Two-dimensional He₂³⁺ at a bond length of 8, odd in x: a moment bootstrap for the energy, and which identities to add

An electron moves in the xz plane around two fixed nuclei on the z axis: A, of charge 2, at z = −4, and B, of charge 2, at z = 4. Its distances are a from A and b from B. E is the lowest level that is odd in x. In atomic units, without the constant Coulomb energy between A and B,
  H = −∇²/2 + V, with V = −2/a − 2/b.
A large variational calculation gives E ≈ −1.139320 (computed), and the continuum for this symmetry starts at 0. The task is to prove a lower bound without a basis set.

Use the elliptic coordinates λ = (a + b)/8 and μ = (a − b)/8, and let p = λ² − μ², so that λ ≥ 1, −1 ≤ μ ≤ 1 and V = −λ/p. The lowest state is unique and has no nodes beyond those that its symmetry forces, so it is χ times a function of λ and μ that is even in μ, where χ = x. As ∇²χ = 0, ∇²(χf) = χΔf, where Δf = ∇²f + 2∇χ·∇f/χ. Then
  |∇λ|² = (λ² − 1)/(16p), |∇μ|² = (1 − μ²)/(16p), ∇λ·∇μ = 0, Δλ = 3λ/(16p), Δμ = −3μ/(16p).

Let ψ be the lowest state, ⟨X⟩ the mean of X with weight |ψ|², and g = ∇ ln(ψ/χ). For any function f, ⟨f(H − E)⟩ = 0, which after integrating by parts reads
  ⟨f|g|²/2 + f(V − E) − Δf/4⟩ = 0.
For any vector field Y, integrating by parts gives
  ⟨Y·g + div Y/2⟩ = 0,
where div includes the weight |χ|², so that div(h∇v) = ∇h·∇v + hΔv. Here Y and ∇f must stay bounded near the charges, have no jumps, and grow at most like a power, so that no boundary term is left. The bootstrap keeps a few of these identities, forgets that they come from a wave function, and allows any probability distribution of the configuration and of g that satisfies them. The bound is the lowest energy of any allowed distribution. An identity that this distribution already satisfies can't improve it alone. One that it violates may not either, if other distributions tie with it. To prove a bound, add the identities with multipliers, so that f and Y become sums. Completing the square in g gives
  ⟨f(V − E) − Δf/4 + div Y/2 − |Y|²/(2f)⟩ ≤ 0, provided that f ≥ 0.
So if the function in these brackets is nowhere negative with E₀ in place of E, then (E − E₀)⟨f⟩ ≥ 0, and E ≥ E₀. “Proved” means that this was verified rigorously for all configurations by Bernstein subdivision. Proved bounds are rounded down, and the gaps and their percentages come from the bounds and E as printed. Limits are for ε → 0⁺, and a vanishing probability can still add to a mean that is large there. The distributions are rounded, so they meet even the kept identities only to within about 3% of their terms.

Each round scans a list of 26 simple identities for single additions, taking each f with its matching Y. It also looks for groups, by adding all the identities up to some degree and, if they gain, dropping the least useful in turn. It sets aside additions that gain too little, are numerically doubtful, or would bring more than 6 new identities or 17 in all. Of the rest it keeps the one with the largest estimate of ln(old gap/new gap)/(n + 1), even if another has a better bound. Here n is the number of identities added, and the gap is to the computed E. Any other additions shown are picked afterwards, and only if their bounds are worse and don't nearly tie. The tests on the distributions also come afterwards, and play no part in the choice.

Start with (1) and (2):
  (1) f = 1: ⟨|g|²⟩/2 − ⟨λ/p⟩ − E = 0.
  (2) Y = ∇λ: ⟨∇λ·g⟩ + 3⟨λ/p⟩/32 = 0.
With f = 1 and Y = 10.7∇λ, E ≥ −3.6 is proved, which leaves a gap of 2.5 to the computed E.
The allowed distribution with the lowest energy is about this one (computed), which no wave function has:
  probability 1 at λ = 1.5, μ = 1 (on the axis, 2.0 from B), with g = −10.7∇λ
  probability 12ε at λ = 1 + ε, μ = 1 (at B), with g = −10.7∇λ

Round 1. Some of the candidate identities, tested on this distribution with E = −3.6:
  (3) Y = μ∇μ: ⟨μ∇μ·g⟩ + ⟨1/p⟩/32 − ⟨μ²/p⟩/8 = 0.
    Here the left side is 0 + 0.213 − 0.850 ≈ −0.637.
  (4) f = λ²: ⟨λ²|g|²⟩/2 + ⟨1/p⟩/32 − ⟨λ²/p⟩/8 − ⟨λ³/p⟩ − E⟨λ²⟩ = 0.
    Here the left side is 8.05 + 0.21 − 0.98 − 8.70 + 8.10 ≈ 6.68.
  (5) Y = λ²∇λ: ⟨λ²∇λ·g⟩ + 5⟨λ³/p⟩/32 − ⟨λ/p⟩/16 = 0.
    Here the left side is −1.50 + 1.36 − 0.45 ≈ −0.59.
Adding identities to those kept so far would give (computed):
  (3): E ≥ −1.22
  (4) and (5): no gain (meaning under about 1% of what is left to gain)
Keep (3). With f = 1 and Y = 5.7∇λ − 5.6μ∇μ, E ≥ −1.218 is proved, which leaves a gap of 0.079.
The allowed distribution with the lowest energy is about this one (computed), which no wave function has:
  probability 1 at λ = 1.14, μ = 0.87 (1.1 from B), with g = −5.7∇λ + 4.87∇μ

Round 2. Some of the candidate identities, tested on this distribution with E = −1.218:
  (6) Y = λμ∇μ: ⟨λμ∇μ·g⟩ + ⟨λ/p⟩/32 − ⟨λμ²/p⟩/8 = 0.
    Here the left side is 0.135 + 0.066 − 0.199 ≈ 0.002.
  (7) Y = μ³∇μ: ⟨μ³∇μ·g⟩ + 3⟨μ²/p⟩/32 − 3⟨μ⁴/p⟩/16 = 0.
    Here the left side is 0.090 + 0.131 − 0.198 ≈ 0.023.
  (8) f = λ: ⟨λ|g|²⟩/2 − 3⟨λ/p⟩/64 − ⟨λ²/p⟩ − E⟨λ⟩ = 0.
    Here the left side is 1.02 − 0.10 − 2.39 + 1.39 ≈ −0.08.
  (9) Y = λ∇λ: ⟨λ∇λ·g⟩ + ⟨λ²/p⟩/8 − ⟨1/p⟩/32 = 0.
    Here the left side is −0.224 + 0.299 − 0.058 ≈ 0.017.
  (10) Y = μ²∇λ: ⟨μ²∇λ·g⟩ + 3⟨λμ²/p⟩/32 = 0.
    Here the left side is −0.149 + 0.149 ≈ 0.000.
Adding identities to those kept so far would give (computed):
  (6): no gain
  (7): E ≥ −1.166
  (8) and (9): E ≥ −1.215
  (10): no gain
Keep (7). With f = 1 and Y = 5.53∇λ + (2.7μ³ − 7.89μ)∇μ, E ≥ −1.167 is proved, which leaves a gap of 0.028.
The allowed distribution with the lowest energy is about this one (computed), which no wave function has:
  probability 0.84 at λ = 1.145, μ = 0.8 (1.4 from B), with g = −5.53∇λ + 4.93∇μ
  probability 0.16 at λ = 1.144, μ = 1 (on the axis, 0.58 from B), with g = −5.53∇λ + 5.19∇μ

Round 3. Some of the candidate identities, tested on this distribution with E = −1.167:
  (6) as above.
    Here the left side is 0.127 + 0.063 − 0.189 ≈ 0.001.
  (11) Y = μ⁵∇μ: ⟨μ⁵∇μ·g⟩ + 5⟨μ⁴/p⟩/32 − ⟨μ⁶/p⟩/4 = 0.
    Here the left side is 0.046 + 0.161 − 0.212 ≈ −0.005.
  (12) f = λμ²: ⟨λμ²|g|²⟩/2 − ⟨λ/p⟩/32 + 5⟨λμ²/p⟩/64 − ⟨λ²μ²/p⟩ − E⟨λμ²⟩ = 0.
    Here the left side is 0.70 − 0.06 + 0.12 − 1.73 + 0.93 ≈ −0.04.
  (13) Y = λμ²∇λ: ⟨λμ²∇λ·g⟩ + ⟨λ²μ²/p⟩/8 − ⟨μ²/p⟩/32 = 0.
    Here the left side is −0.162 + 0.216 − 0.041 ≈ 0.013.
  (8) as above.
    Here the left side is 0.99 − 0.09 − 2.32 + 1.34 ≈ −0.08.
  (9) as above.
    Here the left side is −0.217 + 0.290 − 0.055 ≈ 0.018.
  (10) as above.
    Here the left side is −0.141 + 0.142 ≈ 0.001.
Adding identities to those kept so far would give (computed):
  (6): no gain
  (11): E ≥ −1.1514
  (12) and (13): E ≥ −1.1649
  (8) and (9): no gain
  (10): no gain
Keep (11). With f = 1 and Y = 5.48∇λ + (−10.17μ + 7.9μ³ − 3μ⁵)∇μ, E ≥ −1.1516 is proved, which leaves a gap of 0.012.
The allowed distribution with the lowest energy is about this one (computed), which no wave function has:
  probability 0.54 at λ = 1.146, μ = 0.93 (0.86 from B), with g = −5.48∇λ + 5.19∇μ
  probability 0.46 at λ = 1.15, μ = 0.7 (1.8 from B), with g = −5.48∇λ + 4.91∇μ

Round 4. Some of the candidate identities, tested on this distribution with E = −1.1516:
  (8) as above.
    Here the left side is 1.00 − 0.09 − 2.31 + 1.32 ≈ −0.08.
  (4) as above.
    Here the left side is 1.15 + 0.05 − 0.29 − 2.65 + 1.52 ≈ −0.22.
  (9) as above.
    Here the left side is −0.218 + 0.289 − 0.055 ≈ 0.016.
  (10) as above.
    Here the left side is −0.142 + 0.141 ≈ −0.001.
  (5) as above.
    Here the left side is −0.250 + 0.415 − 0.126 ≈ 0.039.
Adding identities to those kept so far would give (computed):
  (8) and (9): no gain
  (4) and (5): no gain
  (4), (8) and (10): E ≥ −1.1469
Keep (4), (8) and (10). Leaving one of them out would give, for example (computed):
  (4) and (8) alone: E ≥ −1.1489
  (8) and (10) alone: no gain
With f = 1 − 0.093λ + 0.02λ² and Y = (4.938 + 0.12μ²)∇λ + (−9.463μ + 7.6μ³ − 3μ⁵)∇μ, E ≥ −1.147 is proved, which leaves a gap of 0.0077.
The allowed distribution with the lowest energy is left out, because once rounded it would make an addition that gains look useless.

Round 5. Some of the candidate identities:
  (14) f = μ²: ⟨μ²|g|²⟩/2 − ⟨1/p⟩/32 + ⟨μ²/p⟩/8 − ⟨λμ²/p⟩ − E⟨μ²⟩ = 0.
  (15) Y = μ⁴∇λ: ⟨μ⁴∇λ·g⟩ + 3⟨λμ⁴/p⟩/32 = 0.
  (16) f = μ⁴: ⟨μ⁴|g|²⟩/2 − 3⟨μ²/p⟩/16 + 3⟨μ⁴/p⟩/8 − ⟨λμ⁴/p⟩ − E⟨μ⁴⟩ = 0.
Adding identities to those kept so far would give (computed):
  (9): E ≥ −1.1466
  (14): E ≥ −1.1462
  (14), (15) and (16): E ≥ −1.1424
  (6): E ≥ −1.1467
  (5): no gain
Keep (14), (15) and (16). Leaving one of them out would give, for example (computed):
  (14) and (15) alone: E ≥ −1.1462
  (14) and (16) alone: E ≥ −1.1461
With f = 1 − 0.214λ + 0.05λ² + 2.8μ² − 1.83μ⁴ and Y = (4.2935 + 15.52μ² − 10μ⁴)∇λ + (−10.354μ − 4.9μ³ + 5μ⁵)∇μ, E ≥ −1.1425 is proved, which leaves a gap of 0.0032.
The allowed distribution with the lowest energy is about this one (computed), which no wave function has:
  probability 0.606 at λ = 1.157, μ = 0.88 (1.1 from B), with g = −5.46∇λ + 5.19∇μ
  probability 0.29 at λ = 1.14, μ = 0.6 (2.2 from B), with g = −5.39∇λ + 4.32∇μ
  probability 0.091 at λ = 1.63, μ = 1 (on the axis, 2.5 from B), with g = −5.59∇λ + 5.85∇μ
  probability 0.013 at λ = 1, μ = 0.98 (between A and B, 0.080 from B), with g = −5.43∇λ + 5.57∇μ

Round 6. Some of the candidate identities, tested on this distribution with E = −1.1425:
  (5) as above.
    Here the left side is −0.291 + 0.420 − 0.126 ≈ 0.003.
  (12) as above.
    Here the left side is 0.73 − 0.06 + 0.12 − 1.72 + 0.94 ≈ 0.01.
  (17) f = μ⁶: ⟨μ⁶|g|²⟩/2 − 15⟨μ⁴/p⟩/32 + 3⟨μ⁶/p⟩/4 − ⟨λμ⁶/p⟩ − E⟨μ⁶⟩ = 0.
    Here the left side is 0.361 − 0.488 + 0.644 − 0.974 + 0.454 ≈ −0.003.
  (18) Y = μ⁶∇λ: ⟨μ⁶∇λ·g⟩ + 3⟨λμ⁶/p⟩/32 = 0.
    Here the left side is −0.0909 + 0.0913 ≈ 0.0004.
  (9) as above.
    Here the left side is −0.231 + 0.289 − 0.055 ≈ 0.003.
  (19) f = λ³: ⟨λ³|g|²⟩/2 + 3⟨λ/p⟩/32 − 15⟨λ³/p⟩/64 − ⟨λ⁴/p⟩ − E⟨λ³⟩ = 0.
    Here the left side is 1.53 + 0.19 − 0.63 − 3.16 + 2.03 ≈ −0.04.
  (20) Y = λ³∇λ: ⟨λ³∇λ·g⟩ + 3⟨λ⁴/p⟩/16 − 3⟨λ²/p⟩/32 = 0.
    Here the left side is −0.376 + 0.593 − 0.217 ≈ 0.000.
  (13) as above.
    Here the left side is −0.176 + 0.215 − 0.041 ≈ −0.002.
Adding identities to those kept so far would give (computed):
  (5): E ≥ −1.1423
  (12), (17) and (18): E ≥ −1.1415
  (9): E ≥ −1.1422
  (19) and (20): E ≥ −1.1423
  (13): E ≥ −1.1422
Keep (12), (17) and (18). Leaving one of them out would give, for example (computed):
  (12) and (17) alone: E ≥ −1.1422
  (12) and (18) alone: E ≥ −1.1422
With f = 1 − 0.149λ + 0.03λ² + 1.2μ² + 0.02λμ² − 1.638μ⁴ + 0.73μ⁶ and Y = (4.5805 + 6.91μ² − 9μ⁴ + 4μ⁶)∇λ + (−11.0614μ + 6.695μ³ − 1.7μ⁵)∇μ, E ≥ −1.1416 is proved, which leaves a gap of 0.0023.
One more round was tried, but did not end in a better proved bound.

With 14 identities, the gap is 0.093% of the first one, and 0.20% of the binding energy.